Lowest level of an octomino with free and hard walls

A B · ·
C D E F
G H · ·

In the union of these 8 unit squares, a particle has the energy ∫|∇ψ|² + ∮αψ², so that ∂ψ/∂n + αψ = 0 on the boundary. Here α = ∞ (hard, ψ = 0) along the top of AB and the right of H; and α = 0 (free, or Neumann) on every other wall. Bound the lowest eigenvalue λ, in the continuum. Then bound the probabilities of some well-occupied squares.

Bounds, including those on probabilities, are rounded outwards (lower ones down, upper ones up). Gaps and the probabilities' ranges come from the printed bounds.

Along a straight run of squares, the energy per unit probability is at least the lowest level of an interval with the same length and end coefficients.

direction | runs | length | α at the ends | level ≥
along x | AB | 2 | 0, 0 | 0
along x | CDEF | 4 | 0, 0 | 0
along x | GH | 2 | 0, ∞ | 0.616
along y | ACG, BDH | 3 | 0, ∞ | 0.274
along y | E, F | 1 | 0, 0 | 0

No square's two runs are cheaper than E's, so slicing gives only λ ≥ 0.

From above, try a piecewise bilinear ψ with these corner values:

 0  0  0  ·  ·
 2  2  5 14 19
 3  3  0 15 19
 3  2  0  ·  ·

Summed over A to H, ∫|∇ψ|² = (24 + 96 + 6 + 60 + 924 + 124 + 4 + 40)/6 = 213 and ∫ψ² = (48 + 156 + 228 + 246 + 3054 + 10162 + 274 + 76)/36 = 1187/3. So λ ≤ 639/1187 ≤ 0.5384.

Hersch's method gives each shared edge its own number p, and adds p∫ψ² over that edge to the energy on one side and −p∫ψ² on the other, which changes nothing in total. Each square then separates into intervals with these Robin coefficients at their ends (α at walls), and λ is at least the lowest square's level. The table gives each interval's two coefficients and its ground state, with rounded constants and coordinates measured within the square, and adds up the exact levels, each rounded down.

square | x ends: ground state | y ends: ground state | level ≥
A | (0, −0.51): cosh(0.781x) | (−0.67, ∞): sin(0.963(1−y)) | −0.610 + 0.927 = 0.317
B | (0.51, 0): cos(0.659(1−x)) | (−1.04, ∞): sinh(0.348(1−y)) | 0.433 − 0.121 = 0.312
C | (0, −0.07): cosh(0.268x) | (−0.14, 0.67): cos(0.608y + 0.23) | −0.072 + 0.369 = 0.297
D | (0.07, −1.07): cosh(1.24x + 0.056) | (1.16, 1.04): cos(1.36y − 0.71) | −1.544 + 1.848 = 0.304
E | (1.07, −0.33): sin(0.556x + 0.48) | (0, 0): 1 | 0.309
F | (0.33, 0): cos(0.545(1−x)) | (0, 0): 1 | 0.296
G | (0, 0.18): cos(0.412x) | (0, 0.14): cos(0.366y) | 0.169 + 0.133 = 0.302
H | (−0.18, ∞): sin(1.45(1−x)) | (0, −1.16): cosh(1.33y) | 2.093 − 1.778 = 0.315

Hence λ ≥ 0.296, set by F. Subdividing tightens this. Each row below uses the optimal p on its grid for the lower bound, and Rayleigh–Ritz with piecewise biquadratic functions for the upper one. Graded parts grow as 1:3:5:… from both ends.

parts per side | numbers p | functions | lower | upper | gap/upper | time
1 | 9 | 39 | 0.301 | 0.430 | 30% | 8 ms
2 equal | 50 | 143 | 0.325 | 0.412 | 21% | 20 ms
4 graded | 228 | 543 | 0.354 | 0.393 | 9.9% | 30 ms
8 graded | 968 | 2111 | 0.369 | 0.386 | 4.4% | 0.1 s
16 graded | 3984 | 8319 | 0.3761 | 0.3832 | 1.9% | 0.6 s

Add a potential ±v where the ground state has probability P. As a trial state it gives λ(±v) ≤ λ ± vP, so with λ ≤ 0.3832, Hersch's lower bounds on λ(+v) and λ(−v) confine P.

place | v | λ(+v) ≥ | λ(−v) ≥ | proved range of P | best trial state
F | 0.2 | 0.4889 | 0.2445 | 52.8% to 69.4% | 62.4%
E | 0.5 | 0.4950 | 0.2311 | 22.3% to 30.5% | 26.1%
D | 1 | 0.4066 | 0.3189 | 2.3% to 6.5% | 3.9%